Barta's bound for the XY model on a triangulated polyhedron with 18 vertices

For 18 spins 1/2, H = Σ (−SᵢˣSⱼˣ − SᵢʸSⱼʸ) over 48 bonds: the path 1–2–…–18, 1–6, 1–7, 1–17, 2–5, 2–6, 2–17, 2–18, 3–5, 3–18, 4–12, 4–18, 5–11, 5–12, 6–10, 6–11, 7–10, 7–15, 7–17, 8–10, 8–15, 9–14, 9–15, 10–14, 11–13, 11–14, 12–16, 12–18, 13–16, 14–16, 15–17, 16–18. Bound the lowest energy E with total Sᶻ = 0, and the step from E to the lowest energy with Sᶻ = 1.

Bounds are rounded outwards (lower ones down, upper ones up) unless marked “about”, and the stars' minima are rounded down. Errors and the step's range come from the printed bounds.

Every exchange element is −1/2, though the graph has odd loops, so E ≥ min Hψ/ψ for any ψ > 0 on the 48,620 configurations with 9 spins down. If a counts antiparallel bonds, ψ = 1 has Hψ/ψ = −0.5a. As a is at most 32 and averages 48×2×9×9/(18×17) = 432/17, −16 ≤ E ≤ −12.705.

Take ψ = tᵃ with t = 1.09. Exchanging an antiparallel bond's spins adds −½t^(the change in a) to the diagonal energy. The worst configuration at each a:
a | configurations | down spins of the worst | Hψ/ψ
32 | 536 | {2,4,5,7,9,10,13,16,17} | −½(6 + 26t⁻²) ≥ −13.942
30 | 4304 | {2,4,5,6,7,9,13,15,16} | −½(3t² + 12 + 15t⁻²) ≥ −14.095
28 | 10,564 | {1,3,5,8,11,12,14,15,16} | −½(10t² + 8 + 10t⁻²) ≥ −14.149
26 | 13,336 | {1,4,5,6,7,9,12,15,16} | −½(14t² + 10 + 2t⁻²) ≥ −14.159
24 | 10,292 | {1,4…8,12,15,16} | −½(2t⁴ + 17t² + 4 + t⁻²) ≥ −13.932
22 | 5736 | {4…8,11,12,13,15} | −½(2t⁶ + 6t⁴ + 8t² + 6) ≥ −13.665
20 | 2496 | {1,4…8,11,12,13} | −½(3t⁶ + 9t⁴ + 6t² + 1 + t⁻²) ≥ −13.353
18 | 1032 | {1,4…8,10,11,12} | −½(6t⁶ + 8t⁴ + 4t²) ≥ −13.054
16 | 260 | {1,2,3,5,6,7,8,10,11} | −½(4t⁶ + 10t⁴ + 2t²) ≥ −11.601
14 | 48 | {1…6,11,12,13} | −½(6t⁶ + 4t⁴ + 4t²) ≥ −10.231
12 | 16 | {8…16} | −½(6t⁶ + 6t⁴) ≥ −9.267
So E ≥ −14.159. Raising t worsens the row a = 26, and lowering it a = 30. Numerically, those values of a hold 26% and 21% of the true state's weight.

For comparison, a star of d bonds with Sᶻ = m has its lowest level at −Δ/4 − ½√((d+1)²/4 + (Δ² − 1)m²) if |m| ≤ (d − 1)/2, where Δ = 0 is the zz coupling. Its polarized states, at Δd/4, lie higher. H is half the sum of the stars of 4 and 6 bonds around every site, with the minima −½√(2.5² − 1×0.5²) and −½√(3.5² − 1×0.5²), so E ≥ ½(−6×1.225 − 12×1.733) = −14.073.

The eigenvector certifies −13.25315 ≤ E ≤ −13.25314. Barta's and Rayleigh's bounds, each optimized, with parameters counted after symmetry and errors relative to that upper end:
  tᵃ (1 parameter, 0.1 s): −14.135 (6.7%) and −13.183 (0.53%)
  a factor per bond (9 parameters, 0.2 s): −13.970 (5.4%) and −13.202 (0.39%)
  + pairs at distance 2 (23 parameters, 0.5 s): −13.484 (1.7%) and −13.2508 (0.018%)
  + all pairs (29 parameters, 0.7 s): −13.393 (1.1%) and −13.25260 (0.0041%)
Rayleigh's best t is about 1.118, and at its unrounded value Barta's bound is about −14.7.

With 8 spins down, such functions give [−13.249, −13.08933]. So by them alone the step lies between −13.249 + 13.2526 = 0.0036 and −13.08933 + 13.393 = 0.30367. That sector's eigenvector certifies [−13.08992, −13.08991], and the two eigenvectors narrow the difference to [0.16322, 0.16324].